Pair creation of bosons on a square with a triangular roof

The a are boson annihilation operators. Enclose the lowest eigenvalue E₀ of
  (a) H = 6a₁†a₁ + 5a₂†a₂ + 6a₃†a₃ + 6a₄†a₄ + 10a₅†a₅ + (a₁a₂ − 2a₁a₄ − 2a₁a₅ − 2a₂a₃ + 2a₂a₅ − 2a₃a₄ + h.c.)
  (b) H = 16a₁†a₁ + 16a₂†a₂ + 10a₃†a₃ + 10a₄†a₄ + 16a₅†a₅ + (3a₁a₂ + 3a₁a₄ + 2a₁a₅ + 3a₂a₃ + 2a₂a₅ + 2a₃a₄ + h.c.)

Bounds are rounded outwards (lower ones down, upper ones up). Percentages come from the rounded numbers as printed.

(a) Write |A|² for A†A, and share each pair term between the squares of its two sites:
  |10a₁ + a₂† − 2a₄† − a₅†|² = 6 + 100a₁†a₁ + a₂†a₂ + 4a₄†a₄ + a₅†a₅ + (10a₁a₂ − 20a₁a₄ − 10a₁a₅ − 2a₄†a₂ − a₅†a₂ + 2a₅†a₄ + h.c.)
  |a₁† + 8a₂ − 2a₃† + a₅†|² = 6 + a₁†a₁ + 64a₂†a₂ + 4a₃†a₃ + a₅†a₅ + (8a₁a₂ − 2a₃†a₁ + a₅†a₁ − 16a₂a₃ + 8a₂a₅ − 2a₅†a₃ + h.c.)
  |−a₂† + 5a₃ − a₄†|² = 2 + a₂†a₂ + 25a₃†a₃ + a₄†a₄ − (5a₂a₃ − a₄†a₂ + 5a₃a₄ + h.c.)
  |−a₁† − a₃† + 5a₄|² = 2 + a₁†a₁ + a₃†a₃ + 25a₄†a₄ + (a₃†a₁ − 5a₁a₄ − 5a₃a₄ + h.c.)
  |−a₁† + a₂† + 6a₅|² = 2 + a₁†a₁ + a₂†a₂ + 36a₅†a₅ − (a₂†a₁ + 6a₁a₅ − 6a₂a₅ + h.c.)
Subtracting these from H with weights 1/20, 1/16, 1/5, 1/5, 1/4 leaves R, where
  80R = −158 + 39a₁†a₁ + 40a₂†a₂ + 44a₃†a₃ + 48a₄†a₄ + 71a₅†a₅ + (20a₂†a₁ − 6a₃†a₁ − 5a₅†a₁ − 8a₄†a₂ + 4a₅†a₂ + 10a₅†a₃ − 8a₅†a₄ + h.c.).
Its quadratic part is diagonally dominant, hence nonnegative, so E₀ ≥ −1.975.

For an upper bound, take (14 − a₁†a₂† + 2a₁†a₄† + 2a₁†a₅† + 2a₂†a₃† − 2a₂†a₅† + 2a₃†a₄†)|0⟩. With amplitudes v₀ and vᵢⱼ, pair couplings g and frequencies ω, the energy is 2v₀Σ gᵢⱼvᵢⱼ + Σ (ωᵢ + ωⱼ)vᵢⱼ² over the squared norm. So ⟨H⟩ = [28·(−21) + 11 + 12·4 + 16·4 + 11·4 + 15·4 + 12·4]/217 = −313/217 ≤ −1.4423.

Hence −1.975 ≤ E₀ ≤ −1.4423, a gap of 37% of the trial energy's depth below the vacuum (at 0). Numerically (uncertified) E₀ ≈ −1.7721, so the upper bound has 62% of the slack.

(b) Take
  |30a₁ + 3a₂† + 4a₄† + 2a₅†|² = 29 + 900a₁†a₁ + 9a₂†a₂ + 16a₄†a₄ + 4a₅†a₅ + (90a₁a₂ + 120a₁a₄ + 60a₁a₅ + 12a₄†a₂ + 6a₅†a₂ + 8a₅†a₄ + h.c.)
  |3a₁† + 30a₂ + 4a₃† + 2a₅†|² = 29 + 9a₁†a₁ + 900a₂†a₂ + 16a₃†a₃ + 4a₅†a₅ + (90a₁a₂ + 12a₃†a₁ + 6a₅†a₁ + 120a₂a₃ + 60a₂a₅ + 8a₅†a₃ + h.c.)
  |a₂† + 9a₃ + a₄†|² = 2 + a₂†a₂ + 81a₃†a₃ + a₄†a₄ + (9a₂a₃ + a₄†a₂ + 9a₃a₄ + h.c.)
  |a₁† + a₃† + 9a₄|² = 2 + a₁†a₁ + a₃†a₃ + 81a₄†a₄ + (a₃†a₁ + 9a₁a₄ + 9a₃a₄ + h.c.)
  |a₁† + a₂† + 15a₅|² = 2 + a₁†a₁ + a₂†a₂ + 225a₅†a₅ + (a₂†a₁ + 15a₁a₅ + 15a₂a₅ + h.c.)
Subtracting these from H with weights 1/60, 1/60, 1/9, 1/9, 1/15 leaves R, where
  180R = −278 + 121a₁†a₁ + 121a₂†a₂ + 112a₃†a₃ + 112a₄†a₄ + 156a₅†a₅ − (12a₂†a₁ + 56a₃†a₁ + 18a₅†a₁ + 56a₄†a₂ + 18a₅†a₂ + 24a₅†a₃ + 24a₅†a₄ + h.c.).
Its quadratic part is diagonally dominant, hence nonnegative, so E₀ ≥ −139/90 ≥ −1.5445.

For an upper bound, take (16 − a₁†a₂† − 2a₁†a₄† − a₁†a₅† − 2a₂†a₃† − a₂†a₅† − a₃†a₄†)|0⟩. So ⟨H⟩ = [32·(−21) + 32 + 26·4 + 32 + 26·4 + 32 + 20]/268 = −87/67 ≤ −1.2985.

Hence −1.5445 ≤ E₀ ≤ −1.2985, a gap of 19% of the trial energy's depth below the vacuum (at 0). Numerically E₀ ≈ −1.4959, so the upper bound has 80% of the slack.